Heat-bath dynamics of sequences of 4 letters with forbidden neighbours

Each site of an infinite chain holds one of a, b, c, d. There may be no string bd, cc or da. All allowed configurations have equal weight. At rate 1 each site is redrawn given all the others. Bound the generator's gap Δ in equilibrium.

All bounds are rounded outwards (lower ones down, upper ones up). The percentage width comes from the printed bounds, as does the percentage after “at least”, which is rounded down.

Minus the generator is H = Σhᵢ, with projectors hᵢ = 1 − (conditional average over site i). In each context, with a dot for that site, the odds of a:b:c:d are
1:1:1:0 in a·a b·a b·b
1:1:1:1 in a·b
1:1:0:1 in a·c c·b c·c
1:0:1:1 in a·d
1:1:0:0 in b·c c·a
1:0:1:0 in b·d
1:0:0:1 in c·d
0:1:1:0 in d·a
0:1:1:1 in d·b
0:1:0:1 in d·c
0:0:1:1 in d·d
The moves connect all fillings of 2 or more sites, so only constants are invariant.

Path coupling gives Δ ≥ κ if a one-site difference between two copies always heals faster, by κ, than it spreads. The same update rule extends to forbidden configurations, so the copies may pass through those. The difference heals at rate 1, and spreads at the total variation by which it shifts a neighbour's law. When the site beyond is a, b, c, d, that is:
difference | left | right | worst total
a/b | 1/4, 0, 1/3, 1/3 | 0, 1/4, 1/3, 1/3 | 2/3
a/c | 1/3, 1/3, 1/3, 1/2 | 1/3, 1/4, 0, 1/3 | 5/6
a/d | 1/3, 1/3, 1/2, 1/2 | 1/3, 1/4, 1/3, 1/3 | 5/6
b/c | 1/4, 1/3, 0, 1/3 | 1/3, 1/3, 1/3, 1/2 | 5/6
b/d | 1/4, 1/3, 1/3, 1/3 | 1/3, 1/3, 1/2, 1/2 | 5/6
c/d | 1/3, 1/2, 1/3, 1/2 | 1/2, 1/3, 1/3, 1/2 | 1
So κ = 1 − 1 = 0, which fails.

H² is H plus anticommutators, and only nearby ones can be negative. They obey {hᵢ,hⱼ} ≥ −c(hᵢ + hⱼ), with c the largest canonical correlation below 1 between the two sites, given the rest. The leading cases, one for each nonzero value:
context | joint weights | c²
a··a | [[1,1,1,0], [1,1,1,0], [1,1,0,0], [0,1,1,0]] | (36x − 1)(6x − 1) = 0, x = 1/6
a··b | [[1,1,1,1], [1,1,1,0], [1,1,0,1], [0,1,1,1]] | (144x − 1)(9x − 1)² = 0, x = 1/9
b··d | [[1,0,1,1], [1,0,1,0], [1,0,0,1], [0,0,0,0]] | (36x − 1)(4x − 1) = 0, x = 1/4
So c ≤ 1/2: H² ≥ (1 − 2c)H just fails.

The transfer matrix on a, b, c, d is [[1,1,1,1], [1,1,1,0], [1,1,0,1], [0,1,1,1]]. From x⁴ − 3x³ − x² + x − 1 = 0 its top eigenvalue is 3.243, with left vector (1, 1.271, 0.9715, 0.8791) and right (1, 0.7867, 0.7643, 0.6916). Unrounded, these give P(aa) = 0.0920, P(ab) = 0.0724, P(ac) = 0.0703, P(ad) = 0.0637, P(ba) = 0.117, P(bb) = 0.0920, P(bc) = 0.0894, P(ca) = 0.0894, P(cb) = 0.0703, P(cd) = 0.0618, P(db) = 0.0637, P(dc) = 0.0618, P(dd) = 0.0560, which add up to 1 before rounding.

Upper bounds. A test function Σₓe^(ikx)uₓ gives Δ ≤ f/S, its Dirichlet form over its variance, per site. Below, [w] is 1 where the string w occurs and 0 elsewhere. For u = [c] at k = π, f sums probability × rate × |change|² over one direction of each move that contributes: a(c→a)a 0.0284 × 1/3 × 1; a(c→a)b 0.0223 × 1/4 × 1; a(c→a)d 0.0196 × 1/3 × 1; a(c→b)a 0.0284 × 1/3 × 1; a(c→b)b 0.0223 × 1/4 × 1; a(d→c)b 0.0223 × 1/4 × 1; a(d→c)d 0.0196 × 1/3 × 1; b(c→a)a 0.0361 × 1/3 × 1; b(c→a)b 0.0284 × 1/3 × 1; b(c→a)d 0.0250 × 1/2 × 1; b(c→b)a 0.0361 × 1/3 × 1; b(c→b)b 0.0284 × 1/3 × 1; d(c→b)a 0.0250 × 1/2 × 1; d(c→b)b 0.0196 × 1/3 × 1; d(d→c)b 0.0196 × 1/3 × 1; d(d→c)d 0.0173 × 1/2 × 1. S is the Fourier sum of the covariances at all distances, and both come from unrounded values. The best few distinct bounds from each length of string, with k the best multiple of π/2 or π/3 for each u:
u | mean | covariance at distance 0, 1, … | k | S | f | Δ ≤
[c] | 0.222 | 0.173, −0.0491, 0.0141 | π | 0.3089 | 0.1384 | 0.449
[d] | 0.181 | 0.149, 0.0230, 0.00159 | 0 | 0.19555 | 0.11360 | 0.581
[a] − [c] | 0.0768 | 0.514, −0.0736, 0.0222 | π | 0.726 | 0.434 | 0.598
[c] − [d] | 0.0401 | 0.401, −0.0693, 0.0198 | π | 0.5971 | 0.3066 | 0.514
[cd] | 0.0618 | 0.0580, −0.00382, 0.00206 | π | 0.0704 | 0.0722 | 1.03
[dd] | 0.0560 | 0.0528, 0.0141, 0.00219 | 0 | 0.0856 | 0.0798 | 0.933
Optimizing u on 2, 3, 4, 5 sites (9, 29, 94, 305 parameters, 0.4 s) gives Δ ≤ 0.440, 0.42652, 0.42624, 0.42621 at k = π.

Lower bounds. Let εₘ be the least nonzero level of m consecutive terms with the worst fixed boundary. Terms more than 1 apart commute, so their products are ≥ 0, and ‖h‖ ≤ 1. Squaring the block and adding its translates, as Knabe did, then gives Δ ≥ (mεₘ − 1)/(m − 1). Gosset and Mozgunov's weights j(m + 1 − j) on the terms give (25/21)(ε₄ − 1/5) at m = 4. A semidefinite program also finds a γ for which H² − γH splits into positive m-term pieces and positive distant products, so Δ ≥ γ.
m | largest matrix | εₘ ≥ | that boundary | Knabe | Gosset–Mozgunov | unknowns in the program | γ | seconds
2 | 13 | 1/2 | b…d | none | none | 37 | 0.214 | 0.1
3 | 42 | 0.4489 | d…d | 0.173 | 0.206 | 534 | 0.412 | 0.4
4 | 136 | 0.4477 | d…d | 0.2636 | 0.294 | 6104 | 0.42593 | 50

So 0.42593 ≤ Δ ≤ 0.42621, a width of 0.066% of the upper bound. The level ε₄ exceeds Δ by at least 5.0%.